A correlation in the Ising model with couplings of both signs in a field on the stacked Lieb lattice with two types of bond

The infinite stacked Lieb lattice has sites A, B and C in each cell (x,y,z). With a bare letter meaning cell 0, the bonds of type 1 are the translates of A–A(0,0,1), A–B, A–B(−1,0,0), A–C and A–C(0,−1,0); those of type 2 are the translates of B–B(0,0,1) and C–C(0,0,1). Each site has a spin + or −, and δᵢⱼ is 1 for equal spins and 0 otherwise, while uᵢ is 1 for + and 0 for −. The Boltzmann weight has a factor (3/5)^δᵢⱼ for each bond of type 1, (3/2)^δᵢⱼ for each bond of type 2 and 3^uᵢ for each site. Up to a shift of the energy's zero, that is H = −ΣJσᵢσⱼ − hΣσᵢ with βJ₁ = −0.255, βJ₂ = 0.203 and βh = 0.549. Bound ⟨δᵢⱼ⟩ on sites B and B(0,0,1), averaged over the lattice's symmetries, in any periodic Gibbs state.

Bounds are rounded outwards (lower ones down, upper ones up), and the gaps between them come from the printed numbers.

Averaging over lattice symmetries keeps a state Gibbs. In a Gibbs state any finite set of free sites has Boltzmann probabilities given its boundary (the Dobrushin–Lanford–Ruelle equations), but the boundary's distribution is unknown. So any quantity's average lies between its least and greatest conditional mean, and terms that average to zero by symmetry may be added to it first. The tables give these conditional means, with one boundary state for each distinct row of means, and in each ⟨X⟩ is the wanted average.

Let site 0 = B be free, with the boundary 1 = A, 2 = A(1,0,0), 3 = B(0,0,1), 4 = B(0,0,−1). Take X = (δ₀₃ + δ₀₄)/2, Y = u₀ and V = (u₃ + u₄)/2. By symmetry ⟨Y⟩ = ⟨V⟩.
boundary | odds +:− | X | Y | V | X + (1/2)(Y − V) | X + (2/3)(Y − V)
++++ | 243:100 | 243/343 | 243/343 | 1 | 0.563 | 0.514
+++− | 27:25 | 1/2 | 27/52 | 1/2 | 53/104 | 0.513
++−− | 12:25 | 25/37 | 12/37 | 0 | 0.838 | 0.892
+−++ | 27:4 | 27/31 | 27/31 | 1 | 0.806 | 0.785
+−+− | 3:1 | 1/2 | 3/4 | 1/2 | 0.625 | 0.667
+−−− | 4:3 | 3/7 | 4/7 | 0 | 0.714 | 0.810
−−++ | 75:4 | 75/79 | 75/79 | 1 | 0.924 | 217/237
−−+− | 25:3 | 1/2 | 25/28 | 1/2 | 0.696 | 0.762
−−−− | 100:27 | 27/127 | 100/127 | 0 | 0.606 | 0.738
X + (1/2)(Y − V) is least at +++−, so ⟨X⟩ ≥ 53/104. X + (2/3)(Y − V) is greatest at −−++, so ⟨X⟩ ≤ 217/237.

Let sites 0 = B and 1 = B(0,0,1) be free, with the boundary 2 = A, 3 = A(1,0,0), 4 = B(0,0,−1), 5 = A(0,0,1), 6 = A(1,0,1), 7 = B(0,0,2). Take X = δ₀₁, Y = (δ₀₅ + δ₀₆ + δ₁₂ + δ₁₃)/4 and V = (δ₂₄ + δ₃₄ + δ₅₇ + δ₆₇)/4. By symmetry ⟨Y⟩ = ⟨V⟩.
boundary | odds ++:+−:−+:−− | X | Y | V | X + (2/13)(Y − V) | X − (1/10)(Y − V)
++++++ | 6561:2700:2700:2500 | 0.62658 | 0.64041 | 1 | 0.57126 | 0.663
+++++− | 729:675:300:625 | 0.5814 | 0.5223 | 1/2 | 0.585 | 0.579
++++−+ | 729:108:300:100 | 0.6702 | 0.6659 | 3/4 | 0.657 | 0.679
++++−− | 243:81:100:75 | 318/499 | 0.594 | 3/4 | 0.613 | 0.653
+++−−+ | 6075:324:2500:300 | 0.693 | 0.618 | 1/2 | 0.711 | 0.681
+++−−− | 6075:729:2500:675 | 0.6764 | 0.5887 | 1 | 0.613 | 0.718
++−++− | 324:300:300:625 | 0.6127 | 0.4028 | 0 | 0.675 | 0.572
++−+−+ | 81:12:75:25 | 106/193 | 505/772 | 1/4 | 0.611 | 0.509
++−+−− | 108:36:100:75 | 183/319 | 0.576 | 1/4 | 0.624 | 0.541
++−−−+ | 675:36:625:75 | 0.532 | 0.709 | 0 | 0.641 | 0.461
++−−−− | 2700:324:2500:675 | 0.5444 | 0.6755 | 1/2 | 0.5714 | 0.527
+−++−+ | 81:12:12:4 | 85/109 | 1/2 | 1/2 | 0.780 | 0.780
+−++−− | 27:9:4:3 | 30/43 | 1/2 | 1/2 | 0.698 | 0.698
+−+−−+ | 675:36:100:12 | 687/823 | 0.318 | 1/4 | 0.845 | 0.828
+−+−−− | 675:81:100:27 | 702/883 | 0.322 | 3/4 | 0.729 | 0.838
+−−+−− | 12:4:4:3 | 15/23 | 1/2 | 1/2 | 0.652 | 0.652
+−−−−+ | 75:4:25:3 | 78/107 | 163/428 | 1/4 | 0.749 | 0.716
+−−−−− | 300:36:100:27 | 327/463 | 0.387 | 3/4 | 0.650 | 0.743
−−+−−+ | 1875:100:100:12 | 0.904 | 0.054 | 0 | 0.912 | 0.899
−−+−−− | 1875:225:100:27 | 0.854 | 0.085 | 1/2 | 0.790 | 0.896
−−−−−− | 2500:300:300:81 | 2581/3181 | 381/3181 | 1 | 0.676 | 2861/3181
X + (2/13)(Y − V) is least at ++++++, so ⟨X⟩ ≥ 0.5712. X − (1/10)(Y − V) is greatest at −−−−−−, so ⟨X⟩ ≤ 2861/3181.

Using every such identity gives a linear program for the boundary states' probabilities. Each row below adds one set of free sites, which replaces any that it contains. Gaps are relative to |⟨δᵢⱼ⟩ − 1/2|, the distance from random states, which is 0.229 at the last row's midpoint.
region added | unknowns | ⟨δᵢⱼ⟩ ≥ | ⟨δᵢⱼ⟩ ≤ | gap | time
each single site | 27 | 0.664 | 0.845 | 79% | 0.01 s
B, B(0,0,1) | 42 | 0.679 | 0.771 | 40% | 0.01 s
B(−1,0,0), A | 144 | 0.708 | 0.764 | 24% | 0.04 s
A, A(0,0,1) | 267 | 0.710 | 0.758 | 21% | 0.09 s
B, B(0,0,1), B(0,0,2) | 327 | 0.712 | 0.752 | 17% | 0.1 s
B(−1,0,−1), B(−1,0,0), A | 591 | 0.715 | 0.743 | 12% | 0.4 s
B, B(0,0,1), B(0,0,2), B(0,0,3) | 795 | 0.716 | 0.742 | 11% | 0.8 s
B, B(0,0,1), B(0,0,2), B(0,0,3), B(0,0,4) | 1,611 | 0.716 | 0.742 | 11% | 5 s

In row 3, the range is [0.531, 0.905] from one region and its own symmetries alone, [0.612, 0.789] with identities between single sites and [0.701, 0.764] with those between pairs. With the weight (3/5)^(δᵢⱼ) changed to w^(δᵢⱼ), row 3 gives [0.375, 0.891] at w = 1/4, [0.619, 0.821] at w = 2/5, [0.721, 0.743] at w = 3/4 and [0.727, 0.741] at w = 5/6.